Delsarte–Yudin bounds for 80 axes on ℝP⁶ with the logarithmic repulsion −ln r

N = 80 undirected axes in ℝ⁷ act as classical particles. Two at an angle θ have the distance r = sin θ. The energy E sums −ln r over all 3160 pairs, and E₀ is its minimum.

Bounds are rounded outwards (lower ones down, upper ones up). Gaps come from the printed bounds, and shares of the gap are rounded so that they add up.

With t = cos²θ, a pair has f(t) = −½ ln(1 − t). The zonal polynomials of ℝP⁶ are P₁ = (7t − 1)/6, P₂ = (33t² − 18t + 1)/16, P₃ = (143t³ − 143t² + 33t − 1)/32, P₄ = (4199t⁴ − 6188t³ + 2730t² − 364t + 7)/384, … By the addition theorem, each structure factor S_k = 1 + (1/40) Σ_pairs P_k(t) is a sum of squares. For h = Σ c_k P_k,
E = 3200 c₀ − 40 h(1) + Σ_pairs (f − h) + 40 Σ_(k≥1) c_k S_k,
so E₀ ≥ 3200 c₀ − 40 h(1) if h ≤ f and c₁, c₂, … ≥ 0.

Where should h touch f? The uniform moments are ⟨t^j⟩ = 1/7, 1/21, 5/231, … If S₁ to S_m vanished, a particle's 79 partners would have Σ t^j = 80⟨t^j⟩ − 1 = 73/7, 59/21, 169/231, … up to j = m. Rule m, the Gauss or Radau quadrature for these sums, puts w partners at each root t of a polynomial. As f's derivatives are nonnegative, its Hermite interpolant there is an h ≤ f. Each has c_k ≥ 0, and proves E₀ ≥ 40 Σ w f. The last column is the rule's own 1 + Σ w P_(m+1)(t), which no real configuration can make negative. All entries are calculated from the unrounded t and w.
m | polynomial | t (w) | f(t) | lower bound | S_(m+1)
1 | 553t − 73 | 0.132 (79) | 0.07079 | 223.6 | −3.0
2 | t(219t − 59) | 0 (40.29), 0.269 (38.71) | 0, 0.1569 | 243.016 | 0.11
At m = 3, 429t² − 108t − 1 has a root outside (0, 1). Rule 2 has S₄ = 2.6, S₅ = −0.079, S₆ = 1.3, S₇ = 1.1, S₈ = 0.97.

For an explicit h of degree 2, round the nodes to 0, 0.25, 0.25 (doubled where h is tangent). Calculated unrounded and shown to 6 decimals, f's divided differences are
order 0: 0, 0.143841, 0.143841
order 1: 0.575364, 0.666667
order 2: 0.36521
h = 0.575364t + 0.36521t(t − 0.25)
= 0.484062t + 0.36521t²
= 0.086543 + 0.585658 P₁ + 0.177072 P₂.
Here f − h = t(t − 0.25)² f⁽³⁾(ξ)/6 ≥ 0, h(1) = 0.84927 and E₀ ≥ 242.96.

Rule 2 violates S₅ ≥ 0. Linear programs go further, with h ≤ f proved in interval arithmetic.
degree | k > 2 held at S_k ≈ 0 | nearest shells t (w) with w ≥ 0.01, uncertified | lower bound | next S_k ≤ −0.002 (k ≤ 14) | seconds
5 | 5 | 0.002 (40.89), 0.272 (38.11) | 243.078 | – | 0.03

The best of 1000 numerical descents has, numerically, 11 kinds of site, with t from 0 to 0.370. Its verified energy gives 243.078 ≤ E₀ ≤ 243.503. Random positions average 284.99, so the correlation energy (the amount that the upper bound saves) is 41.49. Relative to the correlation energy, the gap is 48% at degree 1, 1.2% at 2 and 1.0% at 5.

Of the remaining gap of 0.425, Σ (f − h) supplies 54.9% (all shares are uncertified, and from unrounded values). Here the trial's pairs are assigned to the relaxed optimum's nearest shell in t:
r | partners, relaxed | partners, trial | share of gap
0.854 | 38.1 | 38.58 | 51.5%
0.999 | 40.9 | 40.43 | 3.4%
The S_k supply 45.1%. Forbidding P_k at degree 5 adds the last column to the relative gap. A 0 means zero within the solvers' tolerance.
k | c_k | relaxed S_k | trial S_k | share of gap | loss
1 | 0.588 | 0 | 5.4×10⁻⁵ | 0.3% | 510%
2 | 0.180 | 0 | 0.0072 | 12.3% | 44%
3 | 0 | 0.14 | 0.26 | 0% | 0
4 | 0 | 2.5 | 2.3 | 0% | 0
5 | 0.0201 | 0 | 0.17 | 32.5% | 0.15%

No slack term can exceed the gap, so a ground state has every r ≥ 0.3 (by interval bounds on the last f − h; the trial's least is 0.794) and S₁ ≤ 0.425/(40c₁) ≤ 0.019.